Bounds on the spin states of a linear bridge between two t₂g¹ ions

The cluster has eight orbitals and six electrons, with model parameters in eV:
- ion A: orbitals xz, yz and xy at ε = 0.8, with xz and yz raised by 0.3; U = 4, J = 0.6
- ligand L: orbitals x and y at ε = 0; no interaction
- ion B: orbitals xz, yz and xy at ε = 0.8, with yz raised by 0.3; U = 4, J = 0.6
Each atom has Σ εᵢnᵢ + U Σ nᵢ↑nᵢ↓, plus Kanamori's (U − 5J/2)nᵢnⱼ − 2J Sᵢ·Sⱼ + J(c†ᵢ↑c†ᵢ↓cⱼ↓cⱼ↑ + h.c.) for each pair of its orbitals. The hopping −t Σσ (c†ᵢσ cⱼσ + h.c.) has t = 0.5 for A(xz)–L(x), A(yz)–L(y), B(xz)–L(x) and B(yz)–L(y).

E(S) is this finite model's lowest energy with total spin S, measured from 1.6 eV, the rounded minimum without hopping. Which spin is lowest, and how much of the Hilbert space does a proof need?

Bounds are rounded outwards (lower ones down, upper ones up, after a tiny safety margin that can shift even round values). Unless stated otherwise, differences and percentages come from the printed numbers.

Write n(s) for an atom with n electrons and spin s. The atomic multiplets used below are
- A: 1(1/2) at 0.8; 2(1) at 4.1; 2(0) at 5.3
- L: 0 for any filling
- B: 1(1/2) at 0.8; 2(1) at 3.8 and 4.1; 2(0) at 5 and 5.3; 3(3/2) at 9.3; 3(1/2) at 11.1

Sort the states of spin S into classes by the multiplet on each atom. If a state's parts have lengths xₖ, then ⟨H⟩ ≥ Σ fₖxₖ² − 2Σ τₖₗxₖxₗ, where fₖ is class k's atomic energy and τₖₗ, for l < k, is the norm of the hopping between two classes. So this comparison matrix's lowest eigenvalue bounds E(S) from below. H also conserves the parity of the electron count in each of {A(xz), L(x), B(xz)}, {A(yz), L(y), B(yz)}, A(xy) and B(xy), so each parity sector can have its own matrix, and E(S) is at least the least of their bounds. Numerically a lowest state lies in (even, even, odd, odd) for S = 0 and 1. There the matrix has 65 classes for S = 0 and 80 classes for S = 1, of which the table lists the main ones.

class | A L B | f | τ to earlier rows, S = 0 | τ to earlier rows, S = 1 | x² at the bound, S = 0 | true weight
1 | 1(1/2) 4(0) 1(1/2) | 0 | – | – | 0.854 | 0.862
2 | 1(1/2) 3(1/2) 2(1) | 3 | 0.612 to 1 | 0.612 to 1 | 0.033 | 0.032
3 | 1(1/2) 3(1/2) 2(1) | 3.3 | 0.612 to 1 | 0.612 to 1 | 0.028 | 0.026
4 | 2(1) 3(1/2) 1(1/2) | 3.3 | 0.866 to 1 | 0.866 to 1 | 0.056 | 0.053
5 | 1(1/2) 3(1/2) 2(0) | 4.2 | 0.354 to 1 | 0.354 to 1 | 0.006 | 0.006
6 | 1(1/2) 3(1/2) 2(0) | 4.5 | 0.354 to 1 | 0.354 to 1 | 0.005 | 0.005
7 | 2(0) 3(1/2) 1(1/2) | 4.5 | 0.500 to 1 | 0.500 to 1 | 0.010 | 0.010
8 | 2(1) 2(0) 2(1) | 6.3 | 0.612 to 2, 0.500 to 4 | 0.612 to 2, 0.500 to 4 | 0.001 | 0.001
9 | 2(1) 2(1) 2(1) | 6.3 | 0.500 to 2, 0.500 to 4 | 0.612 to 2, 0.612 to 4 | 0.001 | 0.0007
10 | 2(1) 2(0) 2(1) | 6.6 | 0.612 to 3, 0.500 to 4 | 0.612 to 3, 0.500 to 4 | 0.001 | 0.0008
11 | 2(1) 2(1) 2(1) | 6.6 | 0.500 to 3, 0.500 to 4 | 0.612 to 3, 0.612 to 4 | 0.0009 | 0.0005
12 | 2(1) 2(0) 2(0) | 7.5 | no such state | 0.500 to 4, 0.612 to 5 | – | –
13 | 1(1/2) 2(1) 3(3/2) | 8.5 | 0.577 to 2, 0.577 to 3 | 0.577 to 2, 0.577 to 3 | 0.0005 | 0.0005
14 | 1(1/2) 2(1) 3(1/2) | 10.3 | 0.204 to 2, 0.204 to 3, 0.612 to 5, 0.612 to 6 | 0.408 to 2, 0.408 to 3, 0.612 to 5, 0.612 to 6 | 0.0002 | 0.0001
the rest | … | … | … | … | 0.003 | 0.002

With their entries unrounded, the whole matrices' lowest eigenvalues are at least −0.56377 and −0.59206. Next, keep all states below a cut in f. Alone they give an upper bound. Keeping their coupling to the rest, whose own block is replaced by floors from its comparison matrix, gives a lower bound. For S = 0 the cuts keep 9, 9, 117, 302 and 753 of 1176 states. The last row is a verified diagonalization, and the others took 22 s in all.

method | E(0) | E(1)
classes by charge alone | ≥ −0.67834 | ≥ −0.69653
classes by multiplet | ≥ −0.65461 | ≥ −0.72098
classes by multiplet and parity | ≥ −0.56377 | ≥ −0.59206
cut at 1 eV | [−0.564, 0.001] | [−0.593, 0.001]
cut at 3 eV | [−0.564, 0.001] | [−0.593, 0.001]
cut at 6 eV | [−0.56287, −0.50424] | [−0.56488, −0.50424]
cut at 10 eV | [−0.54854, −0.53612] | [−0.54837, −0.53581]
cut at 16 eV | [−0.54782, −0.54761] | [−0.54749, −0.54728]
all states | [−0.547784, −0.547783] | [−0.547452, −0.547451]

For S = 0 the multiplet bound in the sector shown misses the last row's upper end by 0.015987 eV, or 2.9% of |E(0)|, which measures the gain from hopping. Making the true state's couplings between classes all negative accounts for <0.1% of the unrounded slack; that part is interference around loops of classes. Finer classes needn't help: for S = 1, splitting the charge classes by multiplet lowers the bound. The ground state is a singlet, as the same diagonalization puts the spins not shown at or above 2.693 eV, and the triplet is 0.331 to 0.333 meV higher. Given its upper bound, the rows down to the cut at 16 eV already exclude the other spin shown. Comparing the bounds by multiplet and parity with each other would wrongly favour S = 1.

With every hopping scaled, the bound by multiplet and parity and a Lanczos vector give these brackets.

factor | E(0) | E(1) | width/|E(0)|
0.25 | [−0.03613, −0.03604] | [−0.03625, −0.03604] | 0.25%
0.5 | [−0.1438, −0.1426] | [−0.1457, −0.1425] | 0.84%
1.5 | [−1.232, −1.164] | [−1.355, −1.163] | 5.8%
2 | [−2.110, −1.940] | [−2.425, −1.938] | 8.8%